Casimir bounds for a Heisenberg magnet in a field on a square pyramid

Site i has spin sᵢ and spin vector Sᵢ (ħ = 1). Enclose the lowest eigenvalue E₀ of
  H = S₁·S₂ + S₁·S₄ + S₁·S₅ + S₂·S₃ + S₂·S₅ + S₃·S₄ + S₃·S₅ + S₄·S₅ − 7Σᵢ Sᵢᶻ, with all spins 3/2

Giving each term its own lowest eigenvalue, E₀ ≥ −165/2. Larger blocks can do better, and the addition of angular momenta solves some of them.

Two groups of sites whose spins add up to p and q have, at total spin S, a scalar product of at least [S(S+1) − p(p+1) − q(q+1)]/2. When a block's field μ equals one of its allowed values of S, S(S+1)/2 − μS is least there. Allowing single bonds to take shares of the field, write H as the sum of the left sides in
  S₁·S₂ − 3(S₁ + S₂)ᶻ ≥ (12 − 2·(15/4))/2 − 9 = −27/4
  S₁·S₄ − 2(S₁ + S₄)ᶻ ≥ (6 − 2·(15/4))/2 − 4 = −19/4
  S₁·S₅ − 2(S₁ + S₅)ᶻ ≥ −19/4
  (1/2)[S₂·S₃ − 2(S₂ + S₃)ᶻ] ≥ (1/2)[(6 − 2·(15/4))/2 − 4] = −19/8
  (1/2)[S₂·S₃ − 3(S₂ + S₃)ᶻ] ≥ (1/2)[(12 − 2·(15/4))/2 − 9] = −27/8
  (1/2)[S₂·S₅ − (S₂ + S₅)ᶻ] ≥ (1/2)[(2 − 2·(15/4))/2 − 1] = −15/8
  (1/2)[S₂·S₅ − 2(S₂ + S₅)ᶻ] ≥ −19/8
  S₃·S₄ − 3(S₃ + S₄)ᶻ ≥ −27/4
  (1/2)[S₃·S₅ − (S₃ + S₅)ᶻ] ≥ −15/8
  (1/2)[S₃·S₅ − 2(S₃ + S₅)ᶻ] ≥ −19/8
  S₄·S₅ − 2(S₄ + S₅)ᶻ ≥ −19/4
The shared terms add up: −1·3 − 1·2 − 1·2 = −7 for S₁ᶻ; −1·3 − (1/2)·2 − (1/2)·3 − 1/2 − (1/2)·2 = −7 for S₂ᶻ; −1·2 − 1·3 − 1·2 = −7 for S₄ᶻ; −1·2 − 1/2 − (1/2)·2 − 1/2 − (1/2)·2 − 1·2 = −7 for S₅ᶻ; 1/2 + 1/2 = 1 for S₂·S₃, S₂·S₅, S₃·S₅; −(1/2)·2 − (1/2)·3 − 1·3 − 1/2 − (1/2)·2 = −7 for S₃ᶻ. So E₀ ≥ −42.

Allowing stars (a site with some of its neighbours), write H as the sum of the left sides in
  S₁·S₂ − 2(S₁ + S₂)ᶻ ≥ −19/4
  S₁·S₄ − 2(S₁ + S₄)ᶻ ≥ −19/4
  (1/3)[S₁·S₅ − 2(S₁ + S₅)ᶻ] ≥ (1/3)[(6 − 2·(15/4))/2 − 4] = −19/12
  S₂·S₃ − 2(S₂ + S₃)ᶻ ≥ −19/4
  (1/6)[S₂·S₅ − 2(S₂ + S₅)ᶻ] ≥ (1/6)[(6 − 2·(15/4))/2 − 4] = −19/24
  S₃·S₄ − 2(S₃ + S₄)ᶻ ≥ −19/4
  (1/6)[S₃·S₅ − 2(S₃ + S₅)ᶻ] ≥ −19/24
  (1/3)[S₄·S₅ − 2(S₄ + S₅)ᶻ] ≥ −19/12
  (2/3)[S₅·(S₁ + S₄) − (7/2)(S₁ + S₄ + S₅)ᶻ] ≥ (2/3)[(63/4 − 15/4 − 12)/2 − 49/4] = −49/6
  (1/4)[S₅·(S₂ + S₃) − (5/2)(S₂ + S₃ + S₅)ᶻ] ≥ (1/4)[(35/4 − 15/4 − 12)/2 − 25/4] = −39/16
  (7/12)[S₅·(S₂ + S₃) − (7/2)(S₂ + S₃ + S₅)ᶻ] ≥ (7/12)[(63/4 − 15/4 − 12)/2 − 49/4] = −343/48
Here −1·2 − 1·2 − (1/3)·2 − (2/3)·(7/2) = −7 for S₁ᶻ, S₄ᶻ; −1·2 − 1·2 − (1/6)·2 − (1/4)·(5/2) − (7/12)·(7/2) = −7 for S₂ᶻ, S₃ᶻ; 1/3 + 2/3 = 1 for S₁·S₅, S₄·S₅; −(1/3)·2 − (1/6)·2 − (1/6)·2 − (1/3)·2 − (2/3)·(7/2) − (1/4)·(5/2) − (7/12)·(7/2) = −7 for S₅ᶻ; 1/6 + 1/4 + 7/12 = 1 for S₂·S₅, S₃·S₅. So E₀ ≥ −83/2 = −41.5.

Over all pairs of a group with total spin S, Σ Sᵢ·Sⱼ = [S(S+1) − Σ sᵢ(sᵢ+1)]/2. Allowing fully connected groups, write H as the sum of the left sides in
  (49/50)[S₁·S₂ − 3(S₁ + S₂)ᶻ] ≥ (49/50)[(12 − 2·(15/4))/2 − 9] = −1323/200
  (1/10)[S₁·S₄ − 3(S₁ + S₄)ᶻ] ≥ (1/10)[(12 − 2·(15/4))/2 − 9] = −27/40
  (1/10)[S₂·S₃ − 3(S₂ + S₃)ᶻ] ≥ −27/40
  (49/50)[S₃·S₄ − 3(S₃ + S₄)ᶻ] ≥ −1323/200
  (2/25)[S₅·(S₁ + S₂ + S₃ + S₄) − (13/2)(S₁ + S₂ + S₃ + S₄ + S₅)ᶻ] ≥ (2/25)[(195/4 − 15/4 − 42)/2 − 169/4] = −163/50
  (1/50)[S₁·S₂ + S₁·S₅ + S₂·S₅ − (9/2)(S₁ + S₂ + S₅)ᶻ] ≥ (1/50)[(99/4 − 3·(15/4))/2 − 81/4] = −27/100
  (9/10)[S₁·S₄ + S₁·S₅ + S₄·S₅ − (7/2)(S₁ + S₄ + S₅)ᶻ] ≥ (9/10)[(63/4 − 3·(15/4))/2 − 49/4] = −9
  (9/10)[S₂·S₃ + S₂·S₅ + S₃·S₅ − (7/2)(S₂ + S₃ + S₅)ᶻ] ≥ −9
  (1/50)[S₃·S₄ + S₃·S₅ + S₄·S₅ − (9/2)(S₃ + S₄ + S₅)ᶻ] ≥ −27/100
Here 49/50 + 1/50 = 1 for S₁·S₂, S₃·S₄; −(49/50)·3 − (1/10)·3 − (2/25)·(13/2) − (1/50)·(9/2) − (9/10)·(7/2) = −7 for S₁ᶻ, S₂ᶻ; 1/10 + 9/10 = 1 for S₁·S₄, S₂·S₃; −(1/10)·3 − (49/50)·3 − (2/25)·(13/2) − (9/10)·(7/2) − (1/50)·(9/2) = −7 for S₄ᶻ, S₃ᶻ; 2/25 + 1/50 + 9/10 = 1 for S₁·S₅, S₂·S₅; 2/25 + 9/10 + 1/50 = 1 for S₃·S₅, S₄·S₅; −(2/25)·(13/2) − (1/50)·(9/2) − (9/10)·(7/2) − (9/10)·(7/2) − (1/50)·(9/2) = −7 for S₅ᶻ. So E₀ ≥ −36.38. Allowing bipartite blocks (two groups with every bond between them) gains nothing.

For an upper bound, take the state with
  S₂ + S₄ (spin 3) and S₅ coupled to spin 7/2 up, with scalar product 0 and ⟨S₂ᶻ⟩ = ⟨S₄ᶻ⟩ = 4/3, ⟨S₅ᶻ⟩ = 5/6
  S₁ᶻ = S₃ᶻ = 3/2
In a group of sites at its largest spin p, Sᵢ acts as sᵢ/p times the group's spin, and an inner bond gives sᵢsⱼ. The moments follow from a rule: if spins p and q are coupled to total spin S with Sᶻ = S, the first has the mean z component [S(S+1) + p(p+1) − q(q+1)]/(2S + 2). A bond between separate factors of the state gives ⟨Sᵢᶻ⟩⟨Sⱼᶻ⟩. This gives ⟨H⟩ = (3/2)·(4/3) + (3/2)·(4/3) + (3/2)·(5/6) + (4/3)·(3/2) + (3/2)·(4/3) + (3/2)·(5/6) − 7·(13/2) = −35.

Hence −36.38 ≤ E₀ ≤ −35, a gap of 3.9% of the trial energy's depth below the spectrum's mean (at 0). Numerically (uncertified) E₀ ≈ −35.0000, so the lower bound has all of the slack.